Choosing among the T1 and T2′ conditions

Example 1: fulminic acid, in 3-21G

Fulminic acid (CHNO, SMILES C#[N+][O-]). Its nuclei are fixed at these points, in Å:
C 0 0 1.167
N 0 0 0.014
O 0 0 −1.164
H 0 0 2.209
We keep 16 electrons in 26 localized RHF/3-21G orbitals, and freeze 6 core electrons. Filled in Hartree–Fock: 1 = σ(C–N), 2 = πx(C–N), 3 = πy(C–N), 4 = σ(C–H), 5 = σ(N–O), 6 = s(O), 7 = px(O), 8 = py(O). Empty: 9 = σ*(C–N), 10 = πx*(C–N–O), 11 = πy*(C–N–O), 12 = σ*(C–H), 13 = σ*(N–O). Outer (empty, and beyond the valence shells): 14–17 = s, px, py, pz on C; 18–21 = s, px, py, pz on N; 22–25 = s, px, py, pz on O; 26 = s on H.

H is the Hamiltonian in these orbitals, defined by its integrals rounded to doubles, and E₀ is its lowest singlet energy, in this finite basis and not the continuum. Energies are in millihartree, measured from the Hartree–Fock energy, rounded to −166.67012 hartree. Hartree–Fock means the solution that our iterations reach, which need not be the lowest. Bounds are proved, rounding errors included, and other numbers are only computed. The bounds are rounded outwards, and the windows between them come from the printed numbers. A solve can stop short of its optimum, usually by under 0.1 millihartree, so two solves of the same program can differ slightly.

A lower bound L comes from a semidefinite program that writes H − L as a sum of squares, plus terms that vanish at this electron number and spin. The P, Q and G conditions supply the squares O†O in which O is a sum of terms a_p a_q (P), of terms a†_p a†_q (Q), or of terms a†_p a_q and a constant (G). The T2′ condition supplies (C + u)†(C + u) + (C + v)(C + v)†, whose three-body parts cancel. Here C is a sum of cubic terms a†_p a_q a_r, and u and v are sums of single annihilators. The T1 condition supplies C†C + CC† with C a sum of terms a_p a_q a_r. For a singlet, T1 and T2′ each split by the spin of C, into a doublet and a quartet part. The quartet part of T2′ has no u or v, so it is plain T2. The dual program minimizes the energy over one- and two-electron density matrices that give the vanishing terms a zero mean and no allowed square a negative one. No real state need have these relaxed density matrices. A square's mean is a quadratic form in its coefficients, so each condition says that this form's matrix has no negative eigenvalue. To write it, we normal-order the terms with respect to Hartree–Fock, and count distinct products of spin-orbital operators as orthonormal.

An upper bound comes from a trial state, for which we try two or more choices of orbitals and starting point, suggested by a rough solve with the whole T2′ doublet, and keep the most promising. Apart from the bound, we compute the state's second-order perturbation correction, from a random sample of its terms if there are too many to sum.

A selected-CI trial state of about 2 million determinants in localized orbitals gives E₀ ≤ −359.7, and second-order perturbation theory would lower its energy by 1.3. P and G alone give E₀ ≥ −477.0, so the window between the bounds is 117.3 wide.

P, Q, G and the whole T2′ doublet give E₀ ≥ −364.5, a window of 4.8. All of T1 and the T2 quartet add less than 0.1 to that.

In full, the cubic conditions have 5850 rows (T1 doublet), 2600 rows (T1 quartet), 17576 rows (T2′ doublet) and 8450 rows (T2 quartet), one for each independent cubic term. We now start again without them, and add only some at a time, chosen by where their three orbital indices lie. Each round tries several additions, and keeps the one that gains most per new row. We stop after nine rounds, or sooner if we have fewer than four additions to try, or if what is left to gain is under 3% of the rise from our first bound to the whole T2′ doublet's. The sets of orbitals are these.
set | what it holds | orbitals
occupied | the filled orbitals | 1–8
empty | the empty orbitals | 9–26
valence | the valence orbitals | 1–13
correlated | the orbitals whose occupation changes most in the trial state | 2, 3, 7, 8, 10, 11, 13

Before trying a change, we find the lowest and the fifth-lowest eigenvalue of the enlarged matrix at the present relaxed density matrices, in thousandths. A negative eigenvalue is a violation, and any above −0.05 is shown as 0.

For each cubic condition we consider all its rows, those with a repeated index, and those with at least one, two or three indices in each set. A round's candidates are the ones that would add at least 20 rows and at least 25% to our cubic rows, with only one of each size for each condition. If there are more than nine, we make a quick estimate of the lowest eigenvalue with each, and try the six with the lowest ratio of that to √(new rows), and three others at random. We also try Q in every round until we add it.

Round 1. We try Q and 9 of the 55 candidates.
addition | new rows | lowest eigenvalue | fifth
(a) Q, in full | 676 | −101.2 | −14.7
(b) T1 doublet, all three indices in the valence set | 728 | −94.9 | −50.1
(c) T1 doublet, all three indices in the correlated set | 112 | −42.7 | −17.9
(d) T1 doublet, a repeated index | 650 | −90.7 | −89.7
(e) T1 quartet, all three indices in the occupied set | 56 | 0 | 0
(f) T1 quartet, at least one index in the correlated set | 1631 | −19.7 | −18.9
(g) T2′ doublet, all three indices in the valence set | 2197 | −116.5 | −100.9
(h) T2′ doublet, all three indices in the correlated set | 343 | −71.5 | −35.5
(i) T2′ doublet, a repeated index | 1976 | −107.9 | −92.6
(j) T2 quartet, at least two indices in the empty set | 6570 | −12.8 | −7.8
Gains (here and below, from the unrounded bounds), largest first: (g) 44.0, (a) 28.7, (i) 24.4, (b) 21.3, (j) 12.0, (d) 11.6, (f) 11.3, (h) 8.1, (c) 2.5, (e) 0.00.
We add (a), which gives E₀ ≥ −448.3, a window of 88.6.

Round 2, with 676 rows of Q. We try 9 of the 55 candidates.
addition | new rows | lowest eigenvalue | fifth
(a) T1 doublet, all three indices in the occupied set | 168 | 0 | 0
(b) T1 doublet, all three indices in the correlated set | 112 | −3.9 | −1.3
(c) T1 quartet, all three indices in the correlated set | 35 | −2.0 | 0
(d) T2′ doublet, at least two indices in the occupied set | 3968 | −24.5 | −13.6
(e) T2′ doublet, all three indices in the valence set | 2197 | −24.8 | −17.2
(f) T2′ doublet, all three indices in the correlated set | 343 | −11.7 | −9.4
(g) T2 quartet, at least two indices in the occupied set | 1880 | −8.1 | −7.2
(h) T2 quartet, all three indices in the correlated set | 147 | −4.8 | −2.6
(i) T2 quartet, at least one index in the correlated set | 5201 | −12.3 | −9.1
Gains, largest first: (d) 38.1, (e) 23.5, (i) 18.5, (g) 8.9, (f) 1.4, (h) 0.26, (b) 0.08, (c) 0.04, (a) 0.00.
We add (e), which gives E₀ ≥ −424.7, a window of 65.0.

Round 3, with 676 rows of Q and 2197 rows of T2′ doublet. We try 9 of the 43 candidates.
addition | new rows | lowest eigenvalue | fifth
(a) T1 doublet, at least two indices in the occupied set | 1320 | −0.6 | −0.3
(b) T1 doublet, at least two indices in the correlated set | 1043 | −1.8 | −0.7
(c) T2′ doublet, at least two indices in the occupied set | 2496 | −6.0 | −4.0
(d) T2′ doublet, at least one index in the occupied set | 9672 | −11.2 | −8.9
(e) T2′ doublet, at least two indices in the valence set | 6591 | −8.4 | −7.9
(f) T2′ doublet, at least one index in the valence set | 13182 | −11.8 | −9.9
(g) T2′ doublet, at least two indices in the correlated set | 1911 | −4.5 | −4.2
(h) T2′ doublet, at least one index in the correlated set | 8736 | −10.0 | −8.8
(i) T2 quartet, at least two indices in the correlated set | 1477 | −0.9 | −0.3
Gains, largest first: (f) 60.0, (d) 56.3, (e) 47.0, (h) 44.9, (c) 25.1, (g) 13.4, (b) 0.32, (i) 0.07, (a) 0.03.
We add (c), which gives E₀ ≥ −399.6, a window of 39.9.

Round 4, with 676 rows of Q and 4693 rows of T2′ doublet. We try 9 of the 34 candidates.
addition | new rows | lowest eigenvalue | fifth
(a) T1 doublet, all three indices in the empty set | 1938 | 0 | 0
(b) T2′ doublet, at least one index in the occupied set | 7176 | −5.6 | −4.2
(c) T2′ doublet, in full | 12883 | −6.8 | −5.1
(d) T2′ doublet, at least two indices in the valence set | 4095 | −3.8 | −2.7
(e) T2′ doublet, at least one index in the valence set | 10686 | −6.7 | −5.0
(f) T2′ doublet, at least one index in the correlated set | 6864 | −5.8 | −4.0
(g) T2′ doublet, a repeated index | 1183 | −3.1 | −1.8
(h) T2 quartet, at least one index in the empty set | 8226 | −1.3 | −0.9
(i) T2 quartet, at least two indices in the correlated set | 1477 | 0 | 0
Gains, largest first: (c) 35.1, (e) 34.9, (b) 31.2, (f) 29.4, (d) 21.8, (g) 10.7, (h) 3.0, (a) 0.00, (i) 0.00.
We add (g), which gives E₀ ≥ −388.9, a window of 29.2.

Round 5, with 676 rows of Q and 5876 rows of T2′ doublet. We try 9 of the 30 candidates.
addition | new rows | lowest eigenvalue | fifth
(a) T1 doublet, at least two indices in the valence set | 2925 | −0.6 | −0.5
(b) T1 quartet, at least one index in the correlated set | 1631 | −0.8 | −0.3
(c) T2′ doublet, at least one index in the occupied set | 6864 | −3.5 | −2.7
(d) T2′ doublet, in full | 11700 | −4.3 | −3.3
(e) T2′ doublet, at least two indices in the valence set | 3900 | −3.0 | −2.0
(f) T2′ doublet, at least one index in the valence set | 9984 | −4.2 | −3.2
(g) T2′ doublet, at least one index in the correlated set | 6474 | −3.6 | −2.6
(h) T2 quartet, at least two indices in the empty set | 6570 | −0.1 | −0.1
(i) T2 quartet, at least one index in the correlated set | 5201 | −0.2 | −0.1
Gains, largest first: (d) 24.4, (f) 24.4, (c) 22.1, (g) 21.4, (e) 19.2, (a) 0.43, (b) 0.21, (h) 0.00, (i) 0.00.
We add (e), which gives E₀ ≥ −369.7, a window of 10.0.

Round 6, with 676 rows of Q and 9776 rows of T2′ doublet. We try 9 of the 22 candidates.
addition | new rows | lowest eigenvalue | fifth
(a) T1 doublet, at least one index in the correlated set | 3570 | −0.5 | −0.4
(b) T1 doublet, in full | 5850 | −0.6 | −0.5
(c) T1 quartet, at least one index in the empty set | 2544 | 0 | 0
(d) T2′ doublet, at least one index in the occupied set | 3744 | −0.9 | −0.6
(e) T2′ doublet, all three indices in the empty set | 4056 | −0.5 | −0.2
(f) T2′ doublet, in full | 7800 | −1.1 | −0.8
(g) T2′ doublet, at least one index in the valence set | 6084 | −1.0 | −0.8
(h) T2′ doublet, at least one index in the correlated set | 3276 | −0.8 | −0.6
(i) T2 quartet, at least one index in the correlated set | 5201 | 0 | 0
Gains, largest first: (f) 5.2, (g) 5.2, (d) 4.4, (h) 3.6, (e) 1.3, (b) 0.40, (a) 0.03, (c) 0.01, (i) 0.00.
We add (d), which gives E₀ ≥ −365.3, a window of 5.6.

Example 2: formaldonitrone with its N–O bond stretched to 2.00 Å, in the valence orbitals of 6-31G

The definitions and methods carry over from above, with every symbol now referring to this example.

Formaldonitrone (CH₃NO, SMILES C=[NH+][O-]), with its N–O bond stretched from 1.24 to 2.00 Å. Its nuclei are fixed at these points, in Å:
C 0.069 −1.335 0
N −0.46 −0.161 0
O 0.465 1.612 0
H4 1.141 −1.429 0
H5 −0.558 −2.205 0
H6 −1.498 −0.127 0
We keep 18 electrons in 15 localized RHF/6-31G valence orbitals, freeze 6 core electrons and leave out everything beyond the span of the intrinsic atomic orbitals (built on a minimal ANO-RCC basis). Filled in Hartree–Fock: 1 = σ(C–N), 2 = πz(C–N), 3 = σ(C–H4), 4 = σ(C–H5), 5 = sp(N), 6 = σ(N–H6), 7 = s(O), 8 = p(O), 9 = pz(O). Empty: 10 = σ*(C–N), 11 = πz*(C–N), 12 = σ*(C–H4), 13 = σ*(C–H5), 14 = σ*(N–O), 15 = σ*(N–H6).

Energies are in millihartree, measured from the Hartree–Fock energy, rounded to −168.67528 hartree.

A selected-CI trial state of about 500,000 determinants in localized orbitals gives E₀ ≤ −179.2, and second-order perturbation theory would lower its energy by less than 0.01. P and G alone give E₀ ≥ −342.9, so the window between the bounds is 163.7 wide.

P, Q, G and the whole T2′ doublet give E₀ ≥ −181.8, a window of 2.6. With all of T1 and the T2 quartet as well, E₀ ≥ −181.7, a window of 2.5.

In full, the cubic conditions have 1120 rows (T1 doublet), 455 rows (T1 quartet), 3375 rows (T2′ doublet) and 1575 rows (T2 quartet), one for each independent cubic term. The sets of orbitals are these.
set | what it holds | orbitals
occupied | the filled orbitals | 1–9
N | the orbitals that involve N | 1, 2, 5, 6, 10, 11, 14, 15
π | the π bonds and antibonds | 2, 11
correlated | the orbitals whose occupation changes most in the trial state | 11, 14

Round 1. We try Q and 9 of the 38 candidates.
addition | new rows | lowest eigenvalue | fifth
(a) Q, in full | 225 | −370.1 | −40.2
(b) T1 doublet, at least one index in the N set | 1008 | −359.7 | −104.1
(c) T1 doublet, at least one index in the correlated set | 392 | −281.2 | −58.3
(d) T1 doublet, a repeated index | 210 | −348.7 | −271.3
(e) T1 doublet, in full | 1120 | −361.5 | −282.9
(f) T1 quartet, at least one index in the correlated set | 169 | −59.7 | −26.7
(g) T2′ doublet, all three indices in the occupied set | 729 | −272.1 | −240.9
(h) T2′ doublet, a repeated index | 645 | −429.0 | −356.3
(i) T2 quartet, at least two indices in the occupied set | 1026 | −128.5 | −90.1
(j) T2 quartet, at least one index in the occupied set | 1485 | −131.7 | −90.3
Gains (here and below, from the unrounded bounds), largest first: (e) 112, (h) 109, (b) 104, (a) 103, (j) 76.4, (d) 62.2, (i) 61.2, (c) 38.5, (g) 32.2, (f) 12.0.
We add (a), which gives E₀ ≥ −240.3, a window of 61.1.

Round 2, with 225 rows of Q. We try 9 of the 38 candidates.
addition | new rows | lowest eigenvalue | fifth
(a) T1 doublet, a repeated index | 210 | −7.3 | −3.6
(b) T1 quartet, in full | 455 | −5.9 | −4.9
(c) T2′ doublet, all three indices in the N set | 512 | −23.5 | −16.2
(d) T2′ doublet, at least one index in the N set | 3032 | −56.6 | −34.6
(e) T2′ doublet, at least two indices in the correlated set | 164 | −15.3 | 0
(f) T2′ doublet, at least one index in the correlated set | 1178 | −50.0 | −27.5
(g) T2′ doublet, a repeated index | 645 | −37.5 | −14.4
(h) T2′ doublet, in full | 3375 | −57.2 | −35.6
(i) T2 quartet, at least one index in the correlated set | 561 | −18.2 | −9.8
Gains, largest first: (h) 58.5, (d) 51.6, (g) 20.3, (f) 19.9, (c) 15.2, (b) 7.0, (i) 4.5, (a) 1.8, (e) 0.64.
We add (g), which gives E₀ ≥ −219.9, a window of 40.7.

Round 3, with 225 rows of Q and 645 rows of T2′ doublet. We try 9 of the 32 candidates.
addition | new rows | lowest eigenvalue | fifth
(a) T1 doublet, at least one index in the N set | 1008 | −9.6 | −6.7
(b) T1 quartet, at least two indices in the N set | 252 | −3.0 | −2.0
(c) T2′ doublet, at least two indices in the occupied set | 1800 | −26.3 | −13.9
(d) T2′ doublet, all three indices in the N set | 336 | −13.1 | −9.9
(e) T2′ doublet, at least two indices in the N set | 1512 | −23.7 | −16.4
(f) T2′ doublet, at least one index in the N set | 2520 | −29.4 | −18.8
(g) T2′ doublet, at least one index in the correlated set | 1014 | −21.0 | −15.0
(h) T2′ doublet, in full | 2730 | −29.8 | −19.4
(i) T2 quartet, at least two indices in the occupied set | 1026 | −8.3 | −5.1
Gains, largest first: (h) 38.1, (f) 36.4, (e) 30.7, (c) 29.1, (g) 23.4, (d) 16.4, (a) 11.4, (i) 5.8, (b) 0.75.
We add (d), which gives E₀ ≥ −203.5, a window of 24.3.

Round 4, with 225 rows of Q and 981 rows of T2′ doublet. We try 9 of the 25 candidates.
addition | new rows | lowest eigenvalue | fifth
(a) T1 doublet, in full | 1120 | −6.2 | −4.5
(b) T1 quartet, at least one index in the occupied set | 435 | −2.1 | −1.4
(c) T1 quartet, at least two indices in the N set | 252 | −1.0 | 0
(d) T2′ doublet, at least two indices in the occupied set | 1632 | −13.8 | −7.6
(e) T2′ doublet, at least one index in the occupied set | 2298 | −14.8 | −11.5
(f) T2′ doublet, at least two indices in the N set | 1176 | −9.4 | −7.8
(g) T2′ doublet, at least one index in the N set | 2184 | −14.6 | −11.4
(h) T2′ doublet, at least one index in the correlated set | 798 | −10.1 | −8.3
(i) T2′ doublet, in full | 2394 | −15.2 | −11.7
Gains, largest first: (i) 21.7, (e) 21.6, (g) 20.1, (d) 16.5, (f) 14.3, (h) 11.1, (a) 6.0, (b) 0.69, (c) 0.06.
We add (h), which gives E₀ ≥ −192.4, a window of 13.2.

Round 5, with 225 rows of Q and 1779 rows of T2′ doublet. We try 9 of the 18 candidates.
addition | new rows | lowest eigenvalue | fifth
(a) T1 doublet, at least two indices in the N set | 616 | −0.8 | 0
(b) T1 doublet, at least one index in the N set | 1008 | −2.0 | −1.2
(c) T1 quartet, in full | 455 | −1.0 | −0.3
(d) T2′ doublet, all three indices in the occupied set | 480 | −1.9 | −0.7
(e) T2′ doublet, at least two indices in the occupied set | 1272 | −6.1 | −3.1
(f) T2′ doublet, at least one index in the occupied set | 1572 | −6.3 | −5.1
(g) T2′ doublet, at least two indices in the N set | 630 | −3.8 | −1.7
(h) T2′ doublet, at least one index in the N set | 1386 | −5.6 | −4.4
(i) T2′ doublet, in full | 1596 | −6.5 | −5.1
Gains, largest first: (i) 10.6, (f) 10.5, (h) 8.9, (e) 7.6, (g) 4.6, (b) 0.91, (d) 0.81, (c) 0.18, (a) 0.00.
We add (g), which gives E₀ ≥ −187.8, a window of 8.6.

Round 6, with 225 rows of Q and 2409 rows of T2′ doublet. We try 9 of the 14 candidates.
addition | new rows | lowest eigenvalue | fifth
(a) T1 doublet, at least two indices in the occupied set | 726 | −1.1 | 0
(b) T1 doublet, at least one index in the occupied set | 1050 | −1.4 | −0.5
(c) T1 doublet, in full | 1120 | −1.7 | −0.8
(d) T2′ doublet, at least two indices in the occupied set | 780 | −3.6 | −1.6
(e) T2′ doublet, at least one index in the occupied set | 954 | −4.0 | −2.8
(f) T2′ doublet, at least one index in the N set | 756 | −3.5 | −1.5
(g) T2′ doublet, in full | 966 | −4.1 | −3.0
(h) T2 quartet, at least two indices in the N set | 868 | 0 | 0
(i) T2 quartet, in full | 1575 | −0.9 | −0.4
Gains, largest first: (e) 6.0, (g) 6.0, (f) 4.4, (d) 4.0, (c) 0.61, (b) 0.40, (i) 0.23, (a) 0.07, (h) 0.00.
We add (e), which gives E₀ ≥ −181.8, a window of 2.6.

Example 3: aminocarbene, in 6-31G

The definitions and methods carry over from above, with every symbol now referring to this example.

Aminocarbene (CH₃N, SMILES [CH]N). Its nuclei are fixed at these points, in Å:
C 0.189 −0.753 0
N −0.027 0.523 0
H3 −0.777 −1.298 0
H4 −0.934 1.004 0
H5 0.769 1.15 0
We keep 12 electrons in 22 localized RHF/6-31G orbitals, and freeze 4 core electrons. Filled in Hartree–Fock: 1 = sp(C), 2 = σ(C–N), 3 = πz(C–N), 4 = σ(C–H3), 5 = σ(N–H4), 6 = σ(N–H5). Empty: 7 = σ*(C–N), 8 = πz*(C–N), 9 = σ*(C–H3), 10 = σ*(N–H4), 11 = σ*(N–H5). Outer (empty, and beyond the valence shells): 12–15 = s, px, py, pz on C; 16–19 = s, px, py, pz on N; 20 = s on H3; 21 = s on H4; 22 = s on H5.

Energies are in millihartree, measured from the Hartree–Fock energy, rounded to −93.93404 hartree.

A selected-CI trial state of about 1 million determinants in localized orbitals gives E₀ ≤ −212.3, and second-order perturbation theory would lower its energy by 0.47. P and G alone give E₀ ≥ −288.0, so the window between the bounds is 75.7 wide.

P, Q, G and the whole T2′ doublet give E₀ ≥ −214.6, a window of 2.3. All of T1 and the T2 quartet add less than 0.1 to that.

In full, the cubic conditions have 3542 rows (T1 doublet), 1540 rows (T1 quartet), 10648 rows (T2′ doublet) and 5082 rows (T2 quartet), one for each independent cubic term. The sets of orbitals are these.
set | what it holds | orbitals
occupied | the filled orbitals | 1–6
valence | the valence orbitals | 1–11
π | the π bonds and antibonds | 3, 8

Round 1. We try Q and 9 of the 38 candidates.
addition | new rows | lowest eigenvalue | fifth
(a) Q, in full | 484 | −66.5 | −4.5
(b) T1 doublet, all three indices in the valence set | 440 | −59.3 | −17.8
(c) T1 doublet, a repeated index | 462 | −62.8 | −62.5
(d) T1 quartet, all three indices in the valence set | 165 | −8.1 | −4.8
(e) T1 quartet, at least one index in the valence set | 1375 | −8.7 | −6.8
(f) T2′ doublet, all three indices in the valence set | 1331 | −85.8 | −67.2
(g) T2′ doublet, at least one index in the valence set | 9317 | −92.8 | −73.3
(h) T2′ doublet, at least two indices in the π set | 248 | −43.6 | −14.6
(i) T2′ doublet, a repeated index | 1408 | −83.0 | −66.1
(j) T2 quartet, at least two indices in the π set | 102 | −36.9 | −3.3
Gains (here and below, from the unrounded bounds), largest first: (g) 73.3, (f) 26.9, (i) 21.8, (a) 12.0, (b) 11.9, (c) 8.0, (e) 5.5, (h) 3.4, (d) 2.9, (j) 2.4.
We add (b), which gives E₀ ≥ −276.2, a window of 63.9.

Round 2, with 440 rows of T1 doublet. We try Q and 9 of the 32 candidates.
addition | new rows | lowest eigenvalue | fifth
(a) Q, in full | 484 | −13.8 | −2.5
(b) T1 doublet, at least one index in the valence set | 2662 | −10.9 | −9.1
(c) T1 doublet, a repeated index | 352 | −11.6 | −11.3
(d) T1 quartet, all three indices in the valence set | 165 | −2.8 | −0.6
(e) T2′ doublet, at least one index in the occupied set | 6552 | −30.4 | −20.7
(f) T2′ doublet, all three indices in the valence set | 1331 | −16.7 | −9.3
(g) T2′ doublet, at least two indices in the π set | 248 | −6.3 | −0.6
(h) T2′ doublet, at least one index in the π set | 2648 | −24.0 | −9.3
(i) T2′ doublet, a repeated index | 1408 | −17.8 | −7.4
(j) T2 quartet, all three indices in the valence set | 605 | −4.9 | −3.3
Gains, largest first: (e) 58.8, (h) 17.0, (b) 16.4, (f) 15.0, (i) 11.3, (c) 4.9, (a) 4.9, (j) 3.1, (g) 0.38, (d) 0.36.
We add (c), which gives E₀ ≥ −271.3, a window of 59.0.

Round 3, with 792 rows of T1 doublet. We try Q and 9 of the 30 candidates.
addition | new rows | lowest eigenvalue | fifth
(a) Q, in full | 484 | −5.5 | −2.5
(b) T1 quartet, at least two indices in the valence set | 770 | −3.1 | −2.3
(c) T1 quartet, in full | 1540 | −3.3 | −2.5
(d) T2′ doublet, at least two indices in the occupied set | 1944 | −12.0 | −7.6
(e) T2′ doublet, at least one index in the occupied set | 6552 | −26.9 | −16.7
(f) T2′ doublet, all three indices in the valence set | 1331 | −13.3 | −7.7
(g) T2′ doublet, at least two indices in the valence set | 5324 | −22.4 | −14.9
(h) T2′ doublet, at least one index in the valence set | 9317 | −27.3 | −17.9
(i) T2′ doublet, at least one index in the π set | 2648 | −17.8 | −9.0
(j) T2′ doublet, a repeated index | 1408 | −10.9 | −3.6
Gains, largest first: (h) 56.5, (e) 53.9, (g) 47.3, (d) 25.0, (i) 15.0, (f) 12.1, (j) 7.8, (c) 2.0, (a) 1.7, (b) 1.5.
We add (d), which gives E₀ ≥ −246.3, a window of 34.0.

Round 4, with 792 rows of T1 doublet and 1944 rows of T2′ doublet. We try Q and 9 of the 20 candidates.
addition | new rows | lowest eigenvalue | fifth
(a) Q, in full | 484 | −5.8 | −1.6
(b) T2′ doublet, at least one index in the occupied set | 4608 | −14.5 | −8.6
(c) T2′ doublet, at least two indices in the valence set | 3380 | −11.9 | −6.9
(d) T2′ doublet, at least one index in the valence set | 7373 | −15.5 | −9.3
(e) T2′ doublet, at least one index in the π set | 1954 | −9.0 | −4.7
(f) T2′ doublet, a repeated index | 1024 | −8.8 | −3.4
(g) T2′ doublet, in full | 8704 | −15.6 | −9.4
(h) T2 quartet, at least two indices in the occupied set | 906 | −2.2 | −0.9
(i) T2 quartet, at least one index in the occupied set | 3162 | −3.0 | −1.9
(j) T2 quartet, in full | 5082 | −3.4 | −2.6
Gains, largest first: (g) 31.7, (d) 31.5, (b) 28.9, (c) 22.3, (e) 11.6, (f) 10.2, (j) 5.2, (i) 2.8, (a) 2.2, (h) 0.69.
We add (f), which gives E₀ ≥ −236.1, a window of 23.8.

Round 5, with 792 rows of T1 doublet and 2968 rows of T2′ doublet. We try Q and 9 of the 17 candidates.
addition | new rows | lowest eigenvalue | fifth
(a) Q, in full | 484 | −4.3 | −1.2
(b) T1 doublet, at least two indices in the valence set | 1210 | −3.6 | −2.6
(c) T1 doublet, at least one index in the valence set | 2420 | −5.1 | −3.5
(d) T1 doublet, in full | 2750 | −5.1 | −4.5
(e) T2′ doublet, at least one index in the occupied set | 4320 | −7.3 | −4.8
(f) T2′ doublet, at least two indices in the valence set | 3060 | −6.5 | −4.4
(g) T2′ doublet, at least one index in the valence set | 6690 | −8.0 | −5.4
(h) T2′ doublet, at least one index in the π set | 1800 | −4.9 | −2.6
(i) T2 quartet, at least one index in the π set | 1282 | −1.1 | 0
(j) T2 quartet, in full | 5082 | −1.9 | −1.1
Gains, largest first: (g) 21.5, (e) 20.2, (f) 17.8, (h) 8.8, (d) 3.2, (c) 2.9, (b) 1.8, (j) 1.5, (a) 1.2, (i) 0.13.
We add (f), which gives E₀ ≥ −218.3, a window of 6.0.

Round 6, with 792 rows of T1 doublet and 6028 rows of T2′ doublet.
addition | new rows | lowest eigenvalue | fifth
(a) Q, in full | 484 | −1.1 | −0.2
(b) T1 doublet, at least one index in the valence set | 2420 | −1.8 | −0.5
(c) T1 doublet, in full | 2750 | −1.8 | −1.0
(d) T2′ doublet, at least one index in the occupied set | 1980 | −1.3 | −0.7
(e) T2′ doublet, at least one index in the valence set | 3630 | −1.4 | −0.7
(f) T2′ doublet, in full | 4620 | −1.5 | −0.8
(g) T2 quartet, at least one index in the occupied set | 3162 | 0 | 0
(h) T2 quartet, at least two indices in the valence set | 2541 | 0 | 0
(i) T2 quartet, at least one index in the valence set | 4477 | −0.1 | 0
(j) T2 quartet, in full | 5082 | −0.1 | 0
Gains, largest first: (e) 3.7, (f) 3.7, (d) 3.2, (c) 0.38, (b) 0.29, (a) 0.21, (g) 0.00, (h) 0.00, (i) 0.00, (j) 0.00.
We add (d), which gives E₀ ≥ −215.1, a window of 2.8.